The lowest band of a two-dimensional electron in a reversing magnetic field

H = −∂²/∂x² + (−i∂/∂y − A(x))² acts in the continuum plane. The field B = A′ is 1 for x < 0, −2 for 0 < x < 1 and 1 for x > 1, and A(0) = 0. Enclose E, the bottom of the spectrum.

Bounds are rounded outwards (lower ones down, upper ones up), and the least values of G and the parabolas' minima are rounded down. Gaps come from the printed numbers.

Here A = x, −2x and x − 3 in turn. For ψ = e^(iky)f(x), the potential for f is (A − k)², with lowest level E(k). The commutator of the two velocities gives H ≥ −B ≥ −1. Keeping some kinetic energy, H ≥ −0.91∂²/∂x² + 0.3B, a potential with steps 0.3, −0.6 and 0.3 whose spectrum starts above 0.131.

From above, take f = 12 + x − x² on −3 < x < 4, and 0 elsewhere.
x | ∫f² | ∫f′² | ∫Af² | ∫A²f²
−3 to 0 | 2061/10 | 57 | −3699/20 | 8667/35
0 to 1 | 4441/30 | 1/3 | −4441/30 | 20668/105
1 to 4 | 2061/10 | 57 | −909/4 | 11628/35
The best k is ⟨A⟩ ≈ −1.0000, with energy 0.2041 + 1.3864 − 1.0000, so E ≤ 0.591.

At k = −1, for any continuous F, expanding ∫(f′ + Ff)² ≥ 0 bounds E(k) by the least of G = F′ − F² + (A + 1)².
x | F | G | least
below −1.5 | 0.42 + 0.8x | 1.6236 + 1.328x + 0.36x² | 0.398
−1.5 to −1.25 | 0.36 + 0.76x | 1.6304 + 1.4528x + 0.4224x² | 0.401
−1.25 to −1 | 0.26 + 0.68x | 1.6124 + 1.6464x + 0.5376x² | 0.394
−1 to −0.75 | 0.14 + 0.56x | 1.5404 + 1.8432x + 0.6864x² | 0.383
−0.75 to −0.5 | 0.02 + 0.4x | 1.3996 + 1.984x + 0.84x² | 0.384
−0.5 to −0.25 | −0.08 + 0.2x | 1.1936 + 2.032x + 0.96x² | 0.417
−0.25 to 0 | −0.17 − 0.16x | 0.8111 + 1.9456x + 0.9744x² | 0.385
0 to 0.25 | −0.17 + 0.16x | 1.1311 − 3.9456x + 3.9744x² | 0.393
0.25 to 0.5 | −0.23 + 0.4x | 1.3471 − 3.816x + 3.84x² | 0.399
0.5 to 0.75 | −0.23 + 0.4x | 1.3471 − 3.816x + 3.84x² | 0.399
0.75 to 1 | −0.05 + 0.16x | 1.1575 − 3.984x + 3.9744x² | 0.405
1 to 1.25 | 0.27 − 0.16x | 3.7671 − 3.9136x + 0.9744x² | 0.397
1.25 to 1.5 | −0.13 + 0.16x | 4.1431 − 3.9584x + 0.9744x² | 0.397
1.5 to 1.75 | −0.43 + 0.36x | 4.1751 − 3.6904x + 0.8704x² | 0.382
1.75 to 2 | −0.71 + 0.52x | 4.0159 − 3.2616x + 0.7296x² | 0.411
2 to 2.25 | −0.79 + 0.56x | 3.9359 − 3.1152x + 0.6864x² | 0.401
2.25 to 2.5 | −0.79 + 0.56x | 3.9359 − 3.1152x + 0.6864x² | 0.401
above 2.5 | −1.64 + 0.9x | 2.2104 − 1.048x + 0.19x² | 0.765
So E(−1) ≥ 0.382, against an uncertified estimate of 0.545.

Outside −4.5 ≤ k ≤ 2.5, |A − k| ≥ 2.5 for 0 ≤ x ≤ 1. Any zero of A − k then has 2.5 magnetic lengths of uniform field on each side. Cut out with Neumann ends, that oscillator starts above 0.98|B|, and the potential is higher everywhere else, so E(k) ≥ 0.98. In between, E(k) − k² is a minimum of functions linear in k, so it's concave and lies above its chords. Fine step potentials bound E(k) at each node:
k | E(k) ≥ | parabola below E back to the last node (rounded) | its minimum
−4.5 | 0.999 | – | –
−3.6 | 0.999 | k² + 8.1000k + 17.1990 | 0.796 at −4.05
−2.7 | 0.999 | k² + 6.3000k + 10.7190 | 0.796 at −3.15
−1.7 | 0.822 | k² + 4.2230k + 5.1111 | 0.652 at −2.11
−1.2 | 0.569 | k² + 2.3940k + 2.0018 | 0.569 at −1.2
−1 | 0.545 | k² + 2.0800k + 1.6250 | 0.543 at −1.04
−0.8 | 0.569 | k² + 1.9200k + 1.4650 | 0.543 at −0.96
−0.3 | 0.822 | k² + 1.6060k + 1.2138 | 0.569 at −0.8
0.7 | 0.999 | k² − 0.2230k + 0.6651 | 0.652 at 0.11
1.6 | 0.999 | k² − 2.3000k + 2.1190 | 0.796 at 1.15
2.5 | 0.999 | k² − 4.1000k + 4.9990 | 0.796 at 2.05
The weakest stretch, −1.2 to −1, gives E ≥ 0.543.

Finite elements at k = −1 give E ≤ 0.54534. Adding nodes where the bound is weakest, with each E(k) bounded to five places:
nodes | weakest k | lower | gap/max abs(B) | seconds
2 | −1.00 | −12 | 6.3 | 1
4 | 0.69 | −2.3 | 1.4 | 1
7 | −3.60 | 0.18 | 0.18 | 2
11 | −1.04 | 0.5436 | 8.7e-4 | 4
13 | −1.01 | 0.54518 | 8.0e-5 | 4
With 13 nodes, the parabolas stay above the unrounded upper bound outside [−1.04, −0.96], so any minimizing k lies there.

At k = −1, ⟨x⟩ ≈ 0.50, ⟨(A − k)²⟩ ≈ 0.357 and E″ ≈ 1.2, and the regions hold 0.3641, 0.2718 and 0.3641 of the state (uncertified). The band dips at least 0.454 below the bulk Landau level 1.